Bazley's bounds for two electrons on a 4-sphere, with screened Coulomb repulsion

Two electrons on the surface of a 4-sphere in ℝ⁵ have H = −½(∇₁² + ∇₂²) + V, with V = 30/(r + r³) along the chord r, for unit radius. E is the second level of symmetry ³Dᵉ, whose states are functions of r times x₁y₁ − x₂y₂.

Bounds are rounded outwards (lower ones down, upper ones up). Gaps come from the printed numbers.

Write the state as f(r) times the free state with orbital momenta 0 and 2. On f, H = 5 + K + V, and means ⟨…⟩ have the weight r⁵(4 − r²)² on [0, 2]. Here Krᵏ = ¼k(k + 10) rᵏ − k(k + 4) rᵏ⁻², so Kr² = −12 + 6r² and Kr⁴ = −32r² + 14r⁴. ⟨Krᵏ⟩ = 0 and ⟨r⟩ = 320/231 give ⟨r²⟩ = 2, ⟨r³⟩ = 1280/429, ⟨r⁴⟩ = 32/7, ⟨r⁵⟩ = 1024/143, ⟨r⁶⟩ = 80/7, ⟨r⁷⟩ = 4096/221, ⟨r⁸⟩ = 640/21, ⟨r⁹⟩ = 16384/323 and ⟨r¹¹⟩ = 327680/2261.

K has eigenfunctions f₀ = 1, f₁ = 1 − (1/2)r² and f₂ = 1 − (7/6)r² + (7/24)r⁴, at 0, 6 and 14, and ⟨f₁²⟩ = ⟨1 − r² + (1/4)r⁴⟩ = 1 − 2 + 8/7 = 1/7 and ⟨f₂²⟩ = ⟨1 − (7/3)r² + (35/18)r⁴ − (49/72)r⁶ + (49/576)r⁸⟩ = 1 − 14/3 + 80/9 − 70/9 + 70/27 = 1/27. If P projects on the first n, Schwarz's inequality gives Bazley's V ≥ P(PV⁻¹P)⁻¹P. K plus this smaller operator is an n × n matrix with all other levels untouched, so its levels are lower bounds. V⁻¹ = (r + r³)/30 needs
⟨f₀|r + r³|f₀⟩ = ⟨r + r³⟩ = 320/231 + 1280/429 = 13120/3003
⟨f₀|r + r³|f₁⟩ = ⟨r + (1/2)r³ − (1/2)r⁵⟩ = 320/231 + 640/429 − 512/143 = −64/91
⟨f₁|r + r³|f₁⟩ = ⟨r − (3/4)r⁵ + (1/4)r⁷⟩ = 320/231 − 768/143 + 1024/221 = 3008/4641
⟨f₀|r + r³|f₂⟩ = ⟨r − (1/6)r³ − (7/8)r⁵ + (7/24)r⁷⟩ = 320/231 − 640/1287 − 896/143 + 3584/663 = 4288/153153
⟨f₁|r + r³|f₂⟩ = ⟨r − (2/3)r³ − (19/24)r⁵ + (35/48)r⁷ − (7/48)r⁹⟩ = 320/231 − 2560/1287 − 2432/429 + 8960/663 − 7168/969 = −34880/223839
⟨f₂|r + r³|f₂⟩ = ⟨r − (4/3)r³ − (7/18)r⁵ + (91/72)r⁷ − (343/576)r⁹ + (49/576)r¹¹⟩ = 495424/2909907.
Normalized, V⁻¹ ≈ [[0.1456, −0.06202, 0.004849], [−0.06202, 0.1512, −0.07141], [0.004849, −0.07141, 0.1532]], which is inverted before rounding.
For n = 2, inverting and adding K gives [[8.320, 3.412], [3.412, 14.012]], with second eigenvalue 11.166 + √(2.846² + 3.412²) ≈ 15.609. Merging all its eigenvalues, 6.723 and 15.609, with the untouched 14, 24, … leaves E − 5 ≥ 14.000.
For n = 3, inverting and adding K gives [[8.681, 4.398, 1.775], [4.398, 16.707, 4.850], [1.775, 4.850, 22.730]], with second eigenvalue 15.150 < 24, so E − 5 ≥ 15.149.

Rayleigh–Ritz in the same functions gives upper bounds. Here are the bounds on E − 5, with gaps relative to V's shift of this level, about 9.18.
n | lower | upper | gap
2 | 14.000 | 20.113 | 67%
3 | 15.149 | 15.226 | 0.84%
4 | 15.1797 | 15.1853 | 0.061%
8 | 15.1830655 | 15.1830670 | 1.6×10⁻⁵%
16 | 15.18306620 | 15.18306644 | 2.6×10⁻⁶%
32 | 15.1830663736 | 15.1830663828 | 1.0×10⁻⁷%
Even functions miss the cusp f′(0)/f(0) = 6. Altogether 20.1830663736 ≤ E ≤ 20.1830663828.